Lowest level of a quantum-well structure with 350 meV barriers

In this cross-section the outer rectangles reach to infinity. The inner columns are 6, 6 and 5 nm wide, and the inner rows, from the top, 5, 3 and 5 nm high.

  1    2    3   [4]   5
  6   [7]  [8]  [9]  10
 11  [12]  13  [14]  15
[16] [17] [18] [19]  20
 21   22  [23]  24   25

Brackets mark the well material, with V = 0 and effective mass m = 0.067. Elsewhere V = 350 meV and m = 0.1. Bound the lowest level E of −∇·c∇ + V in the plane, where c = (38.1/m) meV·nm², and its binding energy below the continuum of the quantum wells. Where is the coarse lower bound's slack?

Bounds, including those on the binding energy, are rounded outwards (lower ones down, upper ones up). Gaps and binding energies come from the printed bounds.

In meV and nm, c = 568.7 in the well and 381.0 outside. Motion along any one column or row costs at least that line's one-dimensional lowest level ε.

line | well widths | ε ≥
column 1, 6, 11, 16, 21 | 5 nm | 84.8
column 2, 7, 12, 17, 22 | 13 nm | 21.6
column 3, 8, 13, 18, 23 | 5 nm and unbounded | 0
column 4, 9, 14, 19, 24 | unbounded | 0
column 5, 10, 15, 20, 25 | no well | 350
row 1, 2, 3, 4, 5 | 5 nm | 84.8
row 6, 7, 8, 9, 10 | 17 nm | 13.8
row 11, 12, 13, 14, 15 | 6 nm and 5 nm | 67.3
row 16, 17, 18, 19, 20 | unbounded | 0
row 21, 22, 23, 24, 25 | 6 nm | 67.4

The outermost lines put the continuum's edge between 67.402 and 67.403. With ε as the potential along the other axis, and the smaller c throughout, the adiabatic bound is E ≥ 13.8 by columns and 31.9 by rows. Hard walls around a 6 nm strip give E ≤ 568.7×π²/36 ≤ 156.0, too high to show binding.

Hersch's method gives each shared border its own number p, and adds p∫ψ² over that border to the energy on one side and −p∫ψ² on the other, which changes nothing in total. Each rectangle then separates into intervals with these Robin coefficients at their ends (c∂ψ/∂n + pψ = 0), and E is at least the lowest rectangle's level. The table gives each interval's two coefficients and its ground state, with rounded constants and coordinates measured within the rectangle, and adds up the exact levels, each rounded down.

rectangle | x ends: ground state | y ends: ground state | level ≥
1 | (open, −240): exp(0.630x) | (−230, open): exp(−0.604y) | 350 − 151.2 − 138.9 = 59.9
2 | (240, 70): sin(0.286x + 0.43) | (−350, open): exp(−0.919y) | 350 + 31.1 − 321.6 = 59.5
3 | (−70, −150): cosh(0.409x − 0.48) | (−290, open): exp(−0.761y) | 350 − 63.9 − 220.8 = 65.3
4 | (150, 330): sin(0.340(5−x) + 0.53) | (−90, open): exp(−0.158y) | 65.7 − 14.3 = 51.4
5 | (−330, open): exp(−0.866x) | (−40, open): exp(−0.105y) | 350 − 285.9 − 4.2 = 59.9
6 | (open, −340): exp(0.892x) | (−30, 230): sin(0.173(5−y) + 0.28) | 350 − 303.5 + 11.3 = 57.8
7 | (340, 60): sin(0.258x + 0.41) | (−50, 350): sin(0.164(5−y) + 0.26) | 37.9 + 15.2 = 53.1
8 | (−60, −40): cosh(0.180(6−x) − 0.41) | (190, 290): cos(0.348y − 0.77) | −18.5 + 68.7 = 50.2
9 | (40, 330): sin(0.276(5−x) + 0.44) | (−20, 90): cos(0.125y + 0.27) | 43.1 + 8.9 = 52.0
10 | (−330, open): exp(−0.866x) | (−40, 40): exp(−0.105y) | 350 − 285.9 − 4.2 = 59.9
11 | (open, −260): exp(0.682x) | (−200, 30): cosh(0.554(3−y) + 0.14) | 350 − 177.5 − 117.0 = 55.5
12 | (260, 180): sin(0.300x + 0.58) | (−40, 50): sinh(0.0178(3−y) + 0.21) | 51.2 − 0.2 = 51.0
13 | (−180, −160): cosh(0.500(6−x) − 1.2) | (−240, −190): cosh(0.725(3−y) − 0.84) | 350 − 95.3 − 200.2 = 54.5
14 | (160, 340): sin(0.346(5−x) + 0.52) | (−60, 20): cosh(0.171(3−y) + 0.21) | 68.0 − 16.6 = 51.4
15 | (−340, open): exp(−0.892x) | (0, 40): cos(0.178y) | 350 − 303.5 + 12.0 = 58.5
16 | (open, −110): exp(0.193x) | (330, 200): sin(0.359y + 0.55) | −21.3 + 73.1 = 51.8
17 | (110, 0): cos(0.151(6−x)) | (230, 40): sin(0.255y + 0.56) | 13.0 + 37.0 = 50.0
18 | (0, 50): cos(0.111x) | (70, 240): sin(0.280(5−y) + 0.59) | 7.0 + 44.5 = 51.5
19 | (−50, 350): sin(0.164(5−x) + 0.26) | (160, 60): cos(0.249y − 0.85) | 15.2 + 35.3 = 50.5
20 | (−350, open): exp(−0.919x) | (310, 0): cos(0.254(5−y)) | 350 − 321.6 + 24.5 = 52.9
21 | (open, 0): 1 | (open, −330): exp(0.866y) | 350 − 285.9 = 64.1
22 | (0, −240): cosh(0.631x) | (open, −230): exp(0.604y) | 350 − 151.5 − 138.9 = 59.6
23 | (240, 290): sin(0.321(6−x) + 0.56) | (open, −70): exp(0.123y) | 58.7 − 8.7 = 50.0
24 | (−290, 110): cosh(0.761(5−x) + 0.40) | (open, −160): exp(0.420y) | 350 − 221.0 − 67.2 = 61.8
25 | (−110, open): exp(−0.289x) | (open, −310): exp(0.814y) | 350 − 31.8 − 252.3 = 65.9

Hence E ≥ 50.0, set by rectangles 17 and 23. Subdividing tightens this. Each row below uses the optimal p on its grid for the lower bound, and Rayleigh–Ritz with piecewise biquadratic functions for the upper one. Those end in exponential tails.

parts per inner side | per open side | numbers p | lower | upper | gap/binding | time
1 | 1 | 40 | 51.34 | 61.55 | 83% | 10 ms
2 | 2 | 180 | 53.72 | 55.59 | 15% | 30 ms
4 | 4 | 760 | 54.72 | 55.20 | 3.9% | 0.1 s
8 | 8 | 3120 | 55.04 | 55.16 | 0.98% | 0.7 s
16 | 17 | 13284 | 55.126 | 55.157 | 0.25% | 5.1 s

It binds by 12.245 to 12.277 meV (the table divides by the first), where the adiabatic bound allows 35.6 and the certificate 17.5.

With undivided rectangles, the best p makes all 25 levels equal, and their Lagrange multipliers act as probabilities. On the best trial state the 25 inequalities have a total slack of 55.157 − 51.34 ≈ 3.8. The shares, uncertified, are:

rectangle | multiplier | trial probability | slack
18 | 20.4% | 21.5% | 13.8%
17 | 18.2% | 18.4% | 11.1%
23 | 18.0% | 14.9% | 5.6%
12 | 10.1% | 9.9% | 2.7%
7 | 6.2% | 7.1% | 3.4%
19 | 6.2% | 6.2% | 6.5%
8 | 5.0% | 5.4% | 3.7%
9 | 3.0% | 3.5% | 0.9%
16 | 3.7% | 3.3% | 2.0%
14 | 3.0% | 3.0% | 1.8%
13 | 1.8% | 2.3% | 7.9%
22 | 1.1% | 1.3% | 22.6%
4 | 1.1% | 0.8% | 1.1%
24 | 0.7% | 0.8% | 9.2%
11 | 0.5% | 0.5% | 4.5%
3 | 0.3% | 0.3% | 2.3%
the other nine together | 0.7% | 0.8% | 0.9%